Weighted clusters for a compass–Γ-type model on the ruby lattice, K = (−1, −1, −1), Γ = 0.5

Spins 1/2 with Pauli matrices σ = (X, Y, Z) sit on the infinite ruby lattice (3.4.6.4). Its 2D cell has six sites (A1 to A6), and A4(1,0) is A4 shifted by (1,0) cells. Each cell's twelve bonds form three symmetry classes:
class 1, K₁ = −1: x-bonds A1–A2, A1–A6, A2–A6, A3–A4, A3–A5, A4–A5 (making triangles)
class 2, K₂ = −1: y-bonds A1–A3, A2–A4(1,0), A5–A6(0,−1) (making dimers)
class 3, K₃ = −1: x-bonds A1–A4(0,1), A2–A5, A3–A6(−1,0) (making dimers)
H = Σ K σᵞᵢσᵞⱼ + Γ Σ (σᵅᵢσᵝⱼ + σᵝᵢσᵅⱼ) counts each bond once, with Γ = 0.5. Here γ is the bond's own axis, and α and β are the other two. Bound the ground-state energy per site, e.

Bounds are rounded outwards (lower ones down, upper ones up). Gaps and percentages come from the printed numbers.

Let k₁, k₂, k₃ be the means of ⟨σᵞσᵞ⟩ over each class and g₁, g₂, g₃ those of ⟨σᵅσᵝ + σᵝσᵅ⟩ over each class. Then e = −k₁ − 0.5 k₂ − 0.5 k₃ + 0.5 g₁ + 0.25 g₂ + 0.25 g₃. One bond is diagonal in Bell states, with levels 1, 1, −2, 0. Term by term, e ≥ −2 × 2 = −4.0000.

Any state bounds e from above. These repeat a unit along the given cell vectors, perhaps with commuting or disjoint gates on top, so that interval arithmetic can evaluate them on the infinite lattice.
optimized unit | repeated by | e ≤
six unentangled spins | (1,0) (0,1) | −1.5606
six spins with 12 commuting gates exp(−iθSᶻSᶻ), one a bond, in local axes | (1,0) (0,1) | −1.7592
one 15-site and one 9-site cluster | (2,−2) (1,1) | −1.7548
one 12-site cluster joined by three 4-site gates | (1,0) (1,−2) | −1.8224

For Anderson's cluster bound, spread one cell's total couplings, −6 for k₁, −3 for k₂, −3 for k₃, 3 for g₁, 1.5 for g₂ and 1.5 for g₃, over the matching terms in a cluster, to make an operator W. Averaged over its symmetry copies, ⟨W⟩ = 6e in the ground state, so e ≥ λ/6 for its lowest eigenvalue λ. The weights can be tuned, and other terms added with weights that cancel over equivalent places, since neither changes that average. These are four of 28 clusters tried with tuned weights, each the best trade-off of bound and simplicity in its size range, except III, picked as a weaker contrast:
I, A1 with its four neighbours and one further site: A1, A2, A6, A4(0,1), A3, A5
II, a square with four of its six neighbours: A1, A2, A5, A3, A4, A6, A4(0,1), A6(−1,0)
III, a class-3 bond with four of its six neighbours and two further sites: A1, A4(0,1), A2, A3(0,1), A3, A2(−1,1), A5, A6(−1,1)
IV, a square with four of its six neighbours and two further sites: A1, A2, A5, A3, A4, A6, A4(0,1), A6(−1,0), A2(−1,0), A5(0,1)

The table has certified lower bounds on e, with the number of free weights in brackets. The gap is from a row's best bound to the best trial state's energy, relative to that energy's magnitude, 1.8224.
cluster | sites | bonds by class | equal weights | tuned weights | added pair terms | gap | seconds
I | 6 | 4+1+2 | −2.1796 | −2.0591 (8) | −1.9214 (73) | 5.4% | 2
II | 8 | 6+1+3 | −2.1045 | −1.9743 (6) | −1.8874 (48) | 3.6% | 3
III | 8 | 4+2+3 | −2.3212 | −2.2879 (4) | −2.2148 (32) | 22% | 3
IV | 10 | 8+3+3 | −2.0760 | −1.9493 (10) | not run | 7.0% | 3
On II, tuned weights close 46% of the gap from −2.1045 and added pair terms 31%. The 6 sites of I beat the 8 of III by 0.2934.

Number the sites of IV from 1 to 10. Each row's terms share its weight evenly.
for | terms | equal weight | mean in a ground state of that W | tuned weight
k₁ | 1–2, 3–4 | −1.5 | 0.575 | −3.4
k₁ | 1–6, 4–5 | −1.5 | 0.538 | −3.4
k₁ | 2–6, 3–5 | −1.5 | 0.594 | 1.2
k₁ | 7–10, 8–9 | −1.5 | 0.571 | −0.4
k₂ | 1–4 | −1 | 0.335 | −2.6
k₂ | 5–9, 6–10 | −2 | 0.643 | −0.4
k₃ | 1–7, 4–8 | −2 | 0.743 | −2.3
k₃ | 2–3 | −1 | 0.849 | −0.7
g₁ | 1–2, 3–4 | 0.75 | −0.426 | 1.1
g₁ | 1–6, 4–5 | 0.75 | −0.487 | 0.8
g₁ | 2–6, 3–5 | 0.75 | −0.560 | 0.9
g₁ | 7–10, 8–9 | 0.75 | −0.905 | 0.2
g₂ | 1–4 | 0.5 | −0.691 | 1.3
g₂ | 5–9, 6–10 | 1 | −1.323 | 0.2
g₃ | 1–7, 4–8 | 1 | −1.100 | 1.3
g₃ | 2–3 | 0.5 | −1.063 | 0.2
Equal weights let g₁ be −0.905 on 7–10 but −0.426 on the equivalent 1–2. Tuning gives these two terms the weights 0.10 and 0.55, and both means become −0.637 in a mixture of the tuned W's lowest states. With these rounded weights, interval Cholesky factorization proves W ≥ −11.6991, so e ≥ −1.9499. The table's −1.9493 comes from a separate certificate, with the weights tuned to seven decimals.

The best lower bound is the table's entry for II with added pair terms, whose certificate isn't printed. So −1.8874 ≤ e ≤ −1.8224, which is 0.2618 to 0.3268 below the unentangled state's −1.5606. Diagonalizing 12 sites with periods (1,0) (1,−2) gives an uncertified −1.8343.
uncertified mean | optimum of cluster II | best trial state | difference × coefficient in e
k₁ | 0.6542 | 0.7215 | −0.0673
k₂ | 0.3845 | 0.2844 | 0.0501
k₃ | 0.6673 | 0.6985 | −0.0156
g₁ | −0.6403 | −0.5754 | 0.0325
g₂ | −0.7935 | −0.7119 | 0.0204
g₃ | −0.7550 | −0.5752 | 0.0450
The last column adds up to 0.0651, which differs from cluster II's gap of 0.0650 owing to rounding.

Retuning cluster II, without added terms, at other values of Γ gives these bounds, beside some of its uncertified means:
Γ | e ≥ | g₁ | g₂ | g₃
−0.1 | −1.5702 | 0.16 | 0.17 | 0.19
0.1 | −1.5702 | −0.16 | −0.17 | −0.19
0.3 | −1.7089 | −0.46 | −0.65 | −0.53
0.7 | −2.3061 | −0.77 | −1.05 | −0.90
0.9 | −2.6667 | −0.82 | −1.08 | −0.97
1.3 | −3.4241 | −0.87 | −1.09 | −1.03
Used as a trial state at another Γ, the original ground state has energy e + (g₁ + 0.5 g₂ + 0.5 g₃)(Γ − 0.5), which can't be below that row's bound. Since e ≤ −1.8224, Γ = 1.3 gives g₁ + 0.5 g₂ + 0.5 g₃ ≥ (−3.4241 + 1.8224)/0.8 ≥ −2.003 and Γ = 0.1 gives g₁ + 0.5 g₂ + 0.5 g₃ ≤ (−1.5702 + 1.8224)/(−0.4) ≤ −0.630.